¹²⁷Sn in the d5/2–g7/2–s1/2–d3/2–h11/2 shell model with a Gaussian force, spin 5/2

¹²⁷Sn is modelled as 27 neutrons outside an inert ¹⁰⁰Sn core, in the finite basis of the orbits 1d5/2, 0g7/2, 2s1/2, 1d3/2 and 0h11/2 at ε = 0, 0.2, 2.4, 2.6 and 3 MeV. They interact only through the force v exp(−r₁₂²/b²), for oscillator orbitals of length b, with v = −24 MeV in spin singlets and 0 MeV in triplets. Bound E, the lowest of the 1,231 levels with spin I = 5/2 and either parity.

After allowing for any numerical error, bounds are rounded outwards (lower ones down, upper ones up). Gaps come from the printed numbers, and each set of other percentages is rounded to sum to 100%, counting any unlisted rest.

Some diagonal elements of the interaction V, in MeV:
s1/2–s1/2, J = 0: −1.23
s1/2–d3/2, J = 1, 2: 0, −0.51
s1/2–h11/2, J = 5, 6: −0.37, 0
d3/2–d3/2, J = 0, 2: −0.79, −0.26
d3/2–h11/2, J = 4…7: −0.03, −0.12, −0.07, −0.49
h11/2–h11/2, J = 0, 2, 4, 6, 8, 10: −1.17, −0.64, −0.33, −0.20, −0.14, −0.11
Between J = 0 pairs in d5/2, g7/2, s1/2, d3/2, h11/2, V ≈ [−1.19, −0.38, −0.48, −0.97, −0.46; −0.38, −1.07, −0.16, −0.31, −1.01; −0.48, −0.16, −1.23, −0.39, −0.21; −0.97, −0.31, −0.39, −0.79, −0.37; −0.46, −1.01, −0.21, −0.37, −1.17].

Average over all determinants of (d5/2)⁶ (g7/2)⁸ (s1/2)² (d3/2)⁴ (h11/2)⁷. Pair counts times means of the unrounded V are 15·(−0.3608) for d5/2–d5/2, 48·(−0.2298) for d5/2–g7/2, 12·(−0.3195) for d5/2–s1/2, 24·(−0.3798) for d5/2–d3/2, 42·(−0.1820) for d5/2–h11/2, 28·(−0.2648) for g7/2–g7/2, 16·(−0.1970) for g7/2–s1/2, 32·(−0.2057) for g7/2–d3/2, 56·(−0.2896) for g7/2–h11/2, 1·(−1.2266) for s1/2–s1/2, 8·(−0.3195) for s1/2–d3/2, 14·(−0.1701) for s1/2–h11/2, 6·(−0.3482) for d3/2–d3/2, 28·(−0.2035) for d3/2–h11/2 and 21·(−0.2211) for h11/2–h11/2. With Σε = 37.8, this centroid, taken without regard to spin, is −51.20.

H is the sum over 351 pairs of V + (ε₁ + ε₂)/26, whose lowest eigenvalues are at least −2.932 (J = 0⁺), −1.886 (J = 2⁺), −1.329 (J = 0⁺), −1.254 (J = 4⁺) and −0.942 (J = 9⁻). So E ≥ 351·(−2.932) ≥ −1029.14. By Sasaki's bound one pair state holds at most (27 − 1)/2 = 13 pairs, so filling the multiplets gives E ≥ 13·(−2.932) + 65·(−1.886) + 13·(−1.329) + 117·(−1.254) + 143·(−0.942) ≥ −459.41.

Minimizing ⟨H⟩ over two-body density matrices that obey necessary conditions gives a lower bound. Coupled to good angular momentum, the matrix has 160 entries, with ⟨I²⟩ = 35/4 (which fixes the spin only on average). D, Q and G require ⟨O†O⟩ ≥ 0 for O = aa, a†a† and a†a, and T1 and T2 require ⟨O†O + OO†⟩ ≥ 0 for a†a†a† and a†a†a, in blocks labelled by the rank and parity of O. Where a row's optimum clearly violates a block not yet imposed, one is named.
conditions | blocks, largest size | E ≥ | gap | violated eigenvalue | time
D | 17, 9 | −790.97 | 24312% | G(1⁺): −53 | 60 ms
DQ | 34, 9 | −63.98 | 398% | G(1⁺): −1.3 | 0.1 s
DG | 37, 14 | −53.92 | 67% | Q(0⁺): −0.23 | 0.2 s
DQG | 54, 14 | −53.49 | 53% | T2(5/2⁻): −0.19 | 0.2 s
+T1 | 81, 37 | −53.49 | 53% | T2(5/2⁻): −0.11 | 1 s
+T2 | 112, 118 | −53.41 | 50% | – | 17 s
From above, diagonalization in the better parity sector (6,641 states, 9 s) gives −51.89. So −53.41 ≤ E ≤ −51.89 MeV, with the lower bound from the +T2 row, whose own certificate isn't printed. Gaps to that upper bound are shares of 3.04 MeV, the depth of V's lowest eigenvalue.

In the trial state, the DQG certificate's squares make up its gap of 1.60 MeV (G 97%, Q 3%). Of its 20 G blocks, these matter most. Listed, from unrounded values, are the lowest eigenvalue at the DQ optimum, the MeV lost if the block is dropped, its squares' value in the trial state, and the main transitions in its leading square.
block | eigenvalue | loss | value | transitions
(1⁺) | −1.30 | 0.84 | 0.02 | 31% d5/2→d5/2, 16% g7/2→g7/2, 13% d3/2→d5/2
(2⁻) | −0.12 | 0.17 | 0.07 | 97% h11/2→g7/2
(3⁺) | −0.81 | 0.076 | 0.64 | 21% d5/2→d5/2, 17% g7/2→g7/2, 12% s1/2→d5/2
(4⁻) | −0.32 | 0.071 | 0.09 | 44% h11/2→d3/2, 30% h11/2→g7/2, 22% h11/2→d5/2
(5⁺) | −0.31 | 0.054 | 0.49 | 42% g7/2→g7/2, 36% h11/2→h11/2, 8% d3/2→g7/2
(3⁻) | −0.20 | 0.026 | 0.03 | 51% h11/2→d5/2, 47% h11/2→g7/2
(6⁻) | −0.40 | 0.021 | 0.05 | 56% h11/2→d5/2, 19% h11/2→g7/2, 15% h11/2→s1/2
(5⁻) | −0.40 | 0.015 | 0.03 | 58% h11/2→g7/2, 19% h11/2→s1/2, 14% h11/2→d3/2

The orbits' occupations (uncertified), and the number of pairs in the fullest J = 0 state:
optimum | d5/2 | g7/2 | s1/2 | d3/2 | h11/2 | pairs
DQ | 5.38 | 7.66 | 1.13 | 2.92 | 9.91 | 7.99
DQG | 5.96 | 7.90 | 1.95 | 3.88 | 7.30 | 2.18
+T1 | 5.96 | 7.90 | 1.95 | 3.88 | 7.31 | 2.18
+T2 | 5.96 | 7.91 | 1.96 | 3.88 | 7.29 | 2.17
diagonalization | 5.99 | 7.96 | 1.99 | 3.97 | 7.09 | 1.04

With ⟨H⟩ ≤ −51.89 added, the last rung proves that the lowest state has, on average, 5.35 to 6.00 nucleons in d5/2, 7.11 to 8.00 in g7/2, 0.73 to 2.00 in s1/2, 2.40 to 4.00 in d3/2 and 6.99 to 9.12 in h11/2.